Density-matrix bounds for the phosphine radical cation (PH₃⁺) along its umbrella motion at P, (7e, 7o)

The model geometry is C3v, with these bond lengths in Å: each P–H 1.41. Angle: H1–P–H2 114°. The three bonds of P make equal angles θ with a plane through it, and are tilted rigidly, at fixed azimuths, to θ = 0°, 10°, 15°, 20°, 25°, 30° and 40°. At each point H is the Coulomb Hamiltonian of 7 electrons in the 7 natural orbitals of a ²A′ CASSCF/cc-pVDZ solution, with 5 inner orbitals (4 a′, 1 a″) kept full. This finite model is defined by its integrals in double precision, and its lower bounds say nothing about the continuum.

Orbitals at 15° (Cs labels; main atomic weights):
1 (a′): σ(P–H); P 3s 61%, H 1s 32%
2 (a′): σ(P–H1); P 3p 49%, H1 1s 32%
3 (a″): σ(P–H2, P–H3); P 3p 49%, H2/H3 1s 48%
4 (a′): P 3p
5 (a′): σ*(P–H); H 1s 58%, P 3s 27%
6 (a′): σ*(P–H1); P 3p 48%, H1 1s 33%
7 (a″): σ*(P–H2, P–H3); H2/H3 1s 49%, P 3p 48%

E(θ) is H's lowest doublet eigenvalue, in millihartree (mEh) from −342.152 hartree. The correlation energy will mean its depth below Φ, the high-spin determinant of these orbitals with most weight in that state. How do the lower bounds hold up along this path, and what do they prove about its shape?

Energy bounds are rounded outwards (lower ones down, upper ones up). The gaps and percentages that follow come from the printed numbers.

⟨H⟩ is linear in the one- and two-electron density matrices (the moments), so its minimum under conditions that every state obeys is a lower bound, here certified in interval arithmetic. The minimizing moments are called the optimum. With annihilators a, occupations n = a†a and their total N, ⟨B†B⟩ ≥ 0 for any linear combination B of monomials aa (D), a†a† (Q) or a†a (G). For aaa (T1) or a†aa (T2), the three-electron terms cancel in ⟨B†B + BB†⟩ ≥ 0. With S_z = S = 1/2, the sum rules are ⟨X(N↑ − 4)⟩ = ⟨X(N↓ − 3)⟩ = ⟨XS₊⟩ = 0 for X = 1 or a†a.

Full CI gives the trial state Ψ (²A′), which is numerically exact, so the gaps below are the lower bounds' own slack.
θ | natural occupations | weight of Φ | correlation energy | E ≤
0° | 1.98 1.97 1.97 1.00 0.04 0.02 0.02 | 0.96 | 54.4 | −44.832
10° | 1.98 1.97 1.97 1.00 0.03 0.02 0.02 | 0.96 | 51.6 | −48.431
15° | 1.98 1.97 1.97 1.00 0.03 0.02 0.02 | 0.96 | 50.1 | −49.843
20° | 1.99 1.97 1.97 1.00 0.03 0.02 0.02 | 0.96 | 49.6 | −48.188
25° | 1.99 1.97 1.97 1.00 0.02 0.02 0.02 | 0.96 | 50.1 | −42.044
30° | 1.98 1.97 1.97 1.00 0.03 0.03 0.02 | 0.96 | 51.9 | −30.476
40° | 1.98 1.96 1.96 1.01 0.03 0.03 0.02 | 0.95 | 59.3 | 11.727

Lower bounds, with each gap as a share of the correlation energy:
θ | DQ | DQG | DQG+T1 | DQG+T1+T2
0° | −102.2 (105%) | −55.21 (19%) | −46.332 (2.8%) | −44.915 (0.15%)
10° | −104.8 (109%) | −59.11 (21%) | −50.062 (3.2%) | −48.512 (0.16%)
15° | −105.5 (111%) | −60.48 (21%) | −51.507 (3.3%) | −49.922 (0.16%)
20° | −103.5 (112%) | −58.55 (21%) | −49.811 (3.3%) | −48.263 (0.15%)
25° | −98.0 (112%) | −51.86 (20%) | −43.597 (3.1%) | −42.113 (0.14%)
30° | −91.0 (117%) | −39.44 (17%) | −31.962 (2.9%) | −30.545 (0.13%)
40° | −85.5 (164%) | 3.60 (14%) | 10.082 (2.8%) | 11.618 (0.18%)
mean seconds | 0.5 | 0.8 | 1.5 | 10

Next is the DQG optimum, uncertified. An eigenvalue is the least value of a condition's mean square over B with coefficients of norm 1 (– if above −10⁻⁵).
θ | DQG gap | largest difference from Ψ's occupations | T1 eigenvalue | T2 eigenvalue | gap closed by T1
0° | 10.378 | 0.0066 | −0.0092 | −0.014 | 86%
10° | 10.679 | 0.0075 | −0.0088 | −0.013 | 85%
15° | 10.637 | 0.0076 | −0.0081 | −0.013 | 84%
20° | 10.362 | 0.0072 | −0.0083 | −0.013 | 84%
25° | 9.816 | 0.0063 | −0.0085 | −0.014 | 84%
30° | 8.964 | 0.0052 | −0.0084 | −0.013 | 83%
40° | 8.127 | 0.0088 | −0.0080 | −0.012 | 80%

At 10°, where the DQG gap is largest in mEh, Ψ has the leading weights |2221000⟩ 0.960, |1121110⟩ 0.0038, |1211101⟩ 0.0038 (digits are occupations of that point's natural orbitals, in order). The DQG optimum violates T1, for example on orbitals 1 [σ(P–H)], 2 [σ(P–H1)], 3 [σ(P–H2, P–H3)] and 5 [σ*(P–H)]. Take B₁ = a₂↓a₂↑a₁↓, B₂ = a₃↓a₃↑a₁↓ and B₃ = a₅↓a₅↑a₁↓ (braces are anticommutators).
rounded mean of | Ψ | DQG
{B₁†, B₁} = n₁↓n₂↑n₂↓ + (1−n₁↓)(1−n₂↑)(1−n₂↓) = 1 − n₁↓ − n₂↑ − n₂↓ + n₁↓n₂↑ + n₁↓n₂↓ + n₂↑n₂↓ | 0.9727 | 0.9798
{B₂†, B₂} = n₁↓n₃↑n₃↓ + (1−n₁↓)(1−n₃↑)(1−n₃↓) | 0.9727 | 0.9798
{B₃†, B₃} = n₁↓n₅↑n₅↓ + (1−n₁↓)(1−n₅↑)(1−n₅↓) | 0.0076 | 0.0055
{B₁†, B₂} = [n₁↓ + (1−n₁↓)]a†₂↑a†₂↓a₃↓a₃↑ = a†₂↑a†₂↓a₃↓a₃↑ | 0.0037 | 0.0037
{B₁†, B₃} = [n₁↓ + (1−n₁↓)]a†₂↑a†₂↓a₅↓a₅↑ = a†₂↑a†₂↓a₅↓a₅↑ | −0.0542 | −0.0638
{B₂†, B₃} = [n₁↓ + (1−n₁↓)]a†₃↑a†₃↓a₅↓a₅↑ = a†₃↑a†₃↓a₅↓a₅↑ | −0.0542 | −0.0638
For B = B₁ + B₂ + 12B₃, the last column gives ⟨B†B + BB†⟩ = 0.9798 + 0.9798 + 144×0.0055 + 2×0.0037 − 24×0.0638 − 24×0.0638 = −0.3034, against 0.4456 in Ψ. Alone, this 3×3 block gives E ≥ −59.02, closing 0.8% of the gap.

That optimum also violates T2, for example on orbitals 1 [σ(P–H)], 4 [P 3p] and 5 [σ*(P–H)]. Take B₁ = a†₄↑a₄↓a₁↓ and B₂ = a†₁↑a₅↓a₁↓.
rounded mean of | Ψ | DQG
{B₁†, B₁} = n₁↓(1−n₄↑)n₄↓ + (1−n₁↓)n₄↑(1−n₄↓) = n₄↑ − n₁↓n₄↑ + n₁↓n₄↓ − n₄↑n₄↓ | 0.0084 | 0.0067
{B₂†, B₂} = (1−n₁↑)n₁↓n₅↓ + n₁↑(1−n₁↓)(1−n₅↓) | 0.0058 | 0.0000
{B₁†, B₂} = −[n₁↓ + (1−n₁↓)]a†₁↑a†₄↓a₅↓a₄↑ = −a†₁↑a†₄↓a₅↓a₄↑ | 0.0031 | 0.0031
In the last column B₂ has a mean square of about zero, which by Cauchy–Schwarz leaves no room for such a cross term. For B = B₁ − 2B₂, ⟨B†B + BB†⟩ = 0.0067 + 4×0.0000 − 4×0.0031 = −0.0057, against 0.0192 in Ψ. Alone, this 2×2 block gains next to nothing.

At 15°, Ψ has the leading weights |2221000⟩ 0.962, |2021020⟩ 0.0037, |2201002⟩ 0.0037. The DQG optimum violates T1, for example on orbitals 1 [σ(P–H)], 2 [σ(P–H1)], 5 [σ*(P–H)], 6 [σ*(P–H1)] and 7 [σ*(P–H2, P–H3)]. Take B₁ = a₇↑a₅↑a₂↓ and B₂ = a₇↑a₆↑a₁↓.
rounded mean of | Ψ | DQG
{B₁†, B₁} = n₂↓n₅↑n₇↑ + (1−n₂↓)(1−n₅↑)(1−n₇↑) = 1 − n₂↓ − n₅↑ − n₇↑ + n₂↓n₅↑ + n₂↓n₇↑ + n₅↑n₇↑ | 0.0073 | 0.0087
{B₂†, B₂} = n₁↓n₆↑n₇↑ + (1−n₁↓)(1−n₆↑)(1−n₇↑) | 0.0047 | −0.0002
{B₁†, B₂} = [n₇↑ + (1−n₇↑)]a†₂↓a†₅↑a₆↑a₁↓ = a†₂↓a†₅↑a₆↑a₁↓ | 0.0043 | 0.0037
The last column's −0.0002 for B₂ is already impossible, and the cross term makes it worse. For B = B₁ − 2B₂, ⟨B†B + BB†⟩ = 0.0087 − 4×0.0002 − 4×0.0037 = −0.0069, against 0.0089 in Ψ. Alone, this 2×2 block gives E ≥ −60.45, closing 0.3% of the gap.

That optimum also violates T2, for example on orbitals 1 [σ(P–H)], 4 [P 3p] and 5 [σ*(P–H)]. Take B₁ = a†₄↑a₄↓a₁↓ and B₂ = a†₁↑a₅↓a₁↓.
rounded mean of | Ψ | DQG
{B₁†, B₁} = n₁↓(1−n₄↑)n₄↓ + (1−n₁↓)n₄↑(1−n₄↓) = n₄↑ − n₁↓n₄↑ + n₁↓n₄↓ − n₄↑n₄↓ | 0.0072 | 0.0049
{B₂†, B₂} = (1−n₁↑)n₁↓n₅↓ + n₁↑(1−n₁↓)(1−n₅↓) | 0.0049 | 0.0003
{B₁†, B₂} = −[n₁↓ + (1−n₁↓)]a†₁↑a†₄↓a₅↓a₄↑ = −a†₁↑a†₄↓a₅↓a₄↑ | 0.0022 | 0.0028
In the last column the cross term's size exceeds the Cauchy–Schwarz limit √(0.0049×0.0003) = 0.0012. For B = B₁ − 2B₂, ⟨B†B + BB†⟩ = 0.0049 + 4×0.0003 − 4×0.0028 = −0.0051, against 0.0180 in Ψ. Alone, this 2×2 block gains next to nothing.

At 40°, Ψ has the leading weights |2221000⟩ 0.952, |2021200⟩ 0.0070, |2201020⟩ 0.0070. The DQG optimum violates T1, for example on orbitals 1 [σ(P–H)], 4 [on P], 5 [σ*(P–H1)] and 6 [σ*(P–H2, P–H3)]. Take B₁ = a₆↑a₅↑a₁↑ and B₂ = a₆↑a₅↑a₄↑.
rounded mean of | Ψ | DQG
{B₁†, B₁} = n₁↑n₅↑n₆↑ + (1−n₁↑)(1−n₅↑)(1−n₆↑) = 1 − n₁↑ − n₅↑ − n₆↑ + n₁↑n₅↑ + n₁↑n₆↑ + n₅↑n₆↑ | 0.0029 | 0.0023
{B₂†, B₂} = n₄↑n₅↑n₆↑ + (1−n₄↑)(1−n₅↑)(1−n₆↑) | 0.0020 | −0.0003
{B₁†, B₂} = [n₅↑n₆↑ − (1−n₅↑)(1−n₆↑)]a†₁↑a₄↑ = −(1 − n₅↑ − n₆↑)a†₁↑a₄↑ | 0.0016 | 0.0037
The last column's −0.0003 for B₂ is already impossible, and the cross term makes it worse. For B = B₁ − B₂, ⟨B†B + BB†⟩ = 0.0023 − 0.0003 − 2×0.0037 = −0.0054, against 0.0017 in Ψ. Alone, this 2×2 block, the better of two tried, gives E ≥ 3.63, closing 0.4% of the gap.

One point's lower bound and another's upper bound enclose E(0°) − E(15°), which the trial energies put at 5.011.
conditions | at least | at most | width over that
DQG | −55.21 − (−49.843) = −5.367 | −44.832 − (−60.48) = 15.648 | 419%
DQG+T1 | −46.332 − (−49.843) = 3.511 | −44.832 − (−51.507) = 6.675 | 63%
DQG+T1+T2 | −44.915 − (−49.843) = 4.928 | −44.832 − (−49.922) = 5.09 | 3.2%
DQG+T1+T2 proves that 15° is the lowest of these points in this orbital space, whereas DQG+T1 cannot rule out 10°.